Lower bounds from spin-reflection positivity for a C₁₂H₁₂ non-Kekulé diradical with one hexagon in the Hubbard model

The molecule is C₁₂H₁₂, with the SMILES [CH2]C(=C)c1c([CH2])cccc1C=C. Its 12 carbons, numbered in that order, have one π orbital each, and the 12 bonds are 1–2–3, 4–5–6, 7–8–9–10–11–12, 2–4, 4–10 and 5–7. The Hamiltonian is H = −t Σ hᵢⱼ + U Σ nᵢ↑nᵢ↓, where hᵢⱼ = Σσ (c†ᵢσ cⱼσ + h.c.) hops along a bond. Here t = 1 and U = 1.5, so energies are in units of t.

E(M) is the lowest energy of this finite lattice model with 12 π electrons and Sᶻ = M, that is, with total spin at least M. We certify these energies and the spin gap.

Bounds are rounded outwards (lower ones down, upper ones up), unless marked ≈. Differences and percentages come from the printed numbers, and errors marked < are rounded up.

Atoms 1, 3, 4, 6, 7, 9 and 11 form one sublattice, against five in the other, and we start from half the difference, M = 1. Exchange particles and holes for the down spins, with a sign on one sublattice. A state becomes a 792×792 matrix W, indexed by the occupations a of seven up electrons and b of seven down holes. H acts as L(W) = TW + WT + D∘W, where T is the spinless hopping, ∘ multiplies entries, and D(a, b) = 10.5 − 1.5a·b. The cross term is minus a Gram matrix.

Replacing a Hermitian W by |W| can't raise that term and changes no other, so some lowest state has W₀ ⪰ 0 (Lieb). If W ≻ 0 and L(W) ⪰ eW, then E(1) tr(W₀W) = tr(W₀L(W)) ≥ e tr(W₀W). This matrix form of Barta's bound needs only 792×792 factorizations for 627,264 amplitudes. The Hückel levels are ±2.343, ±1.618, ±1.531, ±1.080, ±0.618 and 0 (twice). W = 1 has L(W) = 2T, so the lowest seven give e ≈ 2×(−7.190) = −14.380. The best determinant found gives −10.30976 and a converged Lanczos vector −10.71607. Errors below are measured from the latter, as shares of the correlation energy between the two, 0.40631.

The matrix exp(−βT) is a projected spin-density-wave state, and multiplying its entries by exp(−gD), a Gutzwiller factor, keeps it positive. With tr W² = 1 and δ = 10⁻⁷ added to the diagonal, the largest e and the Rayleigh quotient bracket E(1) (a dash is below −100):

β | g = 0 | g = 0.05 | g = 0.1 | g = 0.2 | g = 0.3
0.3 | [−12.3, −6.1] | [−12.4, −5.8] | [−12.5, −5.5] | [−12.7, −4.9] | [−12.8, −4.3]
0.5 | [−11.53, −8.2] | [−11.63, −7.9] | [−11.8, −7.6] | [−12.0, −7.0] | [−12.2, −6.4]
0.7 | [−14.8, −9.2] | [−11.25, −9.1] | [−11.33, −8.9] | [−11.55, −8.4] | [−11.8, −7.8]
1.5 | [–, −10.18] | [−41, −10.30] | [−18.7, −10.36] | [−11.00, −10.30] | [−11.17, −10.03]
3 | [–, −10.24] | [−58, −10.43] | [−30, −10.55] | [−23, −10.636] | [−20.1, −10.49]
10 | [–, −10.22] | [–, −10.41] | [–, −10.54] | [–, −10.647] | [–, −10.52]

The best lower bound here, at β = 1.5 and g = 0.2, errs by 70%, and the best upper bound, at β = 10 and g = 0.2, by 17%. The latter state's own lower bound is worse than that of W = 1. Lanczos vectors grown from W = 1 needn't be positive, so δ is tuned for their lower bounds.

steps | least eigenvalue of W | δ | E(1) ≥ | error | E(1) ≤ | error
4 | −0.04 | 0.1 | −12.38 | 410% | −8.230 | 612%
8 | −0.01 | 0.1 | −11.22 | 124% | −10.305 | 101%
12 | −0.01 | 0.3 | −12.27 | 382% | −10.663 | 13%
16 | −0.009 | 0.1 | −12.60 | 464% | −10.7134 | 0.66%
24 | −8×10⁻⁵ | 0.001 | −11.22 | 124% | −10.71606 | 0.0025%
32 | −2×10⁻⁶ | 3×10⁻⁵ | −10.796 | 20% | −10.71607 | <0.003%

After 84 Lanczos steps, W's eigenvalues begin 0.949, 0.167, 0.124, 0.121 and 0.095, and 15 of the 792 are below 10⁻⁷. With δ = 10⁻⁹ it proves −10.71608 ≤ E(1) ≤ −10.71607, in 7.6 s. Other sectors go the same way.

M | size of W | free electrons | E(M) ≥ | E(M) ≤ | E(M) − E(M − 1)
0 | 924 | −14.380 | −10.7161 | −10.7160 | –
1 | 792 | −14.380 | −10.7161 | −10.7160 | [−0.0001, 0.0001]
2 | 495 | −13.144 | −9.7961 | −9.7960 | [0.9199, 0.9201]
3 | 220 | −10.984 | −8.1548 | −8.1547 | [1.6412, 1.6414]
4 | 66 | −7.922 | −5.8731 | −5.8730 | [2.2816, 2.2818]
5 | 12 | −4.686 | −3.4921 | −3.4920 | [2.3809, 2.3811]
6 | 1 | 0.000 | 0.0000 | 0.0000 | [3.4920, 3.4921]

So E(1) belongs to a triplet, no state lies more than 0.0001 below it, and the lowest state of higher spin is 0.9199 to 0.9201 above it, against 1.236 for free electrons.